Eight strictly correlated electrons in a power-law cloud with a dome-shaped core

In continuous three-dimensional space, eight electrons have a density ρ that is the sum of a part ∝ (1 − r²/4)³ for r < 2, holding 0.5, and a part ∝ (1 + r²/100)⁻⁵, holding 7.5. Pairs at distance d repel with w = 1/√(d² + 0.25). V is the least mean repulsion of any plan, a joint distribution of the 8 positions with density ρ.

Bounds on V are rounded outwards (lower ones down, upper ones up), and percentages come from the printed numbers.

A first bound uses only ∫r²ρ = 0.5·(12/11) + 7.5·60 = 4956/11. As Σ_{i<j} d² = 8Σ|r_i|² − |Σr_i|², the mean d² of the 28 pairs is at most (2/7)·(4956/11) ≈ 129, and since w is falling and convex in d², V is at least 28 times w at that d²: V ≥ 2.46.

Upper bounds. The mean number N(r) within r is 1, 2, … at r = 2.44, 3.80, 4.84, 5.85, 6.96, 8.36, 10.6. Cut ρ into 1600 thin shells of equal weight, deal them into 200 equally likely configurations, optimize each one's angles and rotate it at random. Placing electrons at N(r) = t, 1 + t, 2 + t, … for 0 < t < 1 gives V ≤ 3.21021, the zigzag t, 2 − t, 2 + t, 4 − t, 4 + t, … gives 3.18994, and annealing the deal gives 3.18629 (3 s).

Lower bounds. Suppose w ≥ g = u(r) + u(r′) + Σ_{l≤L} K_l(r, r′) P_l(cos θ) at all radii and mutual angles θ, where each kernel K_l is positive semidefinite. Summed over all pairs and self-pairs, its term is a sum of squared multipole moments, which average at least those of ρ (zero for l > 0). So V ≥ 7∫ρu + ½∬ρρK₀ − ½Σ∫ρK_l(r, r). A semidefinite program finds g in 18 radial splines, and interval arithmetic checks it everywhere, lowering it slightly where needed. Gaps to the best plan are relative to its repulsion:
L | unknowns | V ≥ | gap | time | g at r = r′ = 5.8
0 | 171 | 2.56133 | 20% | 3 s | 0.0861
1 | 342 | 3.12947 | 1.8% | 5 s | 0.1202 + 0.0453 cos θ
2 | 513 | 3.18516 | 0.035% | 8 s | 0.1300 + 0.0605 cos θ + 0.0166 P₂
3 | 684 | 3.18534 | 0.030% | 10 s | 0.1307 + 0.0618 cos θ + 0.0181 P₂ + 0.0008 P₃
4 | 855 | no gain | 0.030% | 15 s | 0.1306 + 0.0617 cos θ + 0.0179 P₂ + 0.0007 P₃
Terms of g under 0.00005 in size are left out.

So 3.18534 ≤ V ≤ 3.18629. What follows is uncertified.

The bound's derivative approximates the Kantorovich potential v = δV/δρ; a trap −v would balance the repulsion. The last three columns are averages over the best plan, for an electron at r and for the count within r:
r | N(r) | ρ | v − v(16) | outward force | distance to nearest neighbour | count's variance
0.84 | 0.20 | 0.064 | 0.906 | 0.049 | 4.6 | 0.16
1.5 | 0.59 | 0.017 | 0.864 | 0.074 | 4.4 | 0.24
3 | 1.35 | 0.0063 | 0.733 | 0.097 | 4.6 | 0.29
3.9 | 2.09 | 0.0048 | 0.645 | 0.097 | 4.7 | 0.72
4.7 | 2.87 | 0.0036 | 0.569 | 0.092 | 5.1 | 0.55
5.5 | 3.66 | 0.0026 | 0.498 | 0.085 | 5.7 | 0.37
6.2 | 4.33 | 0.0019 | 0.442 | 0.078 | 6.3 | 0.33
7.1 | 5.11 | 0.0013 | 0.375 | 0.069 | 6.8 | 0.80
8.2 | 5.90 | 0.00074 | 0.304 | 0.060 | 7.6 | 0.84
9.6 | 6.63 | 0.00037 | 0.226 | 0.050 | 8.7 | 0.33
12 | 7.37 | 0.00011 | 0.121 | 0.038 | 10 | 0.23
16 | 7.82 | 1.7×10⁻⁵ | 0 | 0.024 | 14 | 0.15

How closely the rounded series for g follow w at r = r′ = 5.8 (rounded and not yet lowered, they can slightly exceed it):
θ | w | L = 1 | L = 2 | L = 3
15° | 0.6271 | 0.1640 | 0.2034 | 0.2073
30° | 0.3286 | 0.1594 | 0.1928 | 0.1958
45° | 0.2239 | 0.1522 | 0.1769 | 0.1788
60° | 0.1718 | 0.1429 | 0.1582 | 0.1590
75° | 0.1413 | 0.1319 | 0.1390 | 0.1392
90° | 0.1217 | 0.1202 | 0.1217 | 0.1217
105° | 0.1085 | 0.1085 | 0.1077 | 0.1077
120° | 0.0994 | 0.0976 | 0.0977 | 0.0979
150° | 0.0892 | 0.0810 | 0.0880 | 0.0882
180° | 0.0861 | 0.0749 | 0.0861 | 0.0862

Each program's dual is a relaxed pair distribution. In any plan 8 + 2⟨Σ_{i<j} P_l(cos θ)⟩ is a mean square, but these distributions need to keep it nonnegative only for l ≤ L:
l | L = 1 | L = 2 | L = 3 | plan
1 | 0.6 | 0.1 | 0.1 | 0.03
2 | −16 | 2.6 | 2.4 | 2.4
3 | 17 | −1.4 | 0.2 | 0.04
4 | 21 | 26 | 24 | 22
5 | −0.6 | −1.6 | 0.3 | 0.3
6 | 2.2 | 14 | 13 | 12

Some of the plan's configurations, as radii and angles from the outermost, with their repulsion before rounding:
18 at 0°, 7.2 at 133°, 6.9 at 125°, 6.7 at 119°, 4.9 at 66°, 4.7 at 60°, 4.4 at 51°, 0.65 at 179°: repulsion 3.16
14 at 0°, 8.1 at 135°, 7.4 at 120°, 7.3 at 118°, 4.6 at 68°, 4.5 at 65°, 3.9 at 50°, 1.0 at 179°: repulsion 3.19
13 at 0°, 8.5 at 131°, 8.5 at 130°, 6.7 at 103°, 5.2 at 82°, 3.7 at 55°, 3.7 at 54°, 1.3 at 179°: repulsion 3.20
12 at 0°, 11 at 172°, 6.4 at 94°, 6.2 at 94°, 5.6 at 88°, 5.6 at 87°, 2.3 at 9°, 1.8 at 179°: repulsion 3.21
11 at 0°, 9.4 at 121°, 8.8 at 114°, 8.8 at 114°, 3.7 at 68°, 3.6 at 68°, 3.2 at 61°, 2.3 at 179°: repulsion 3.18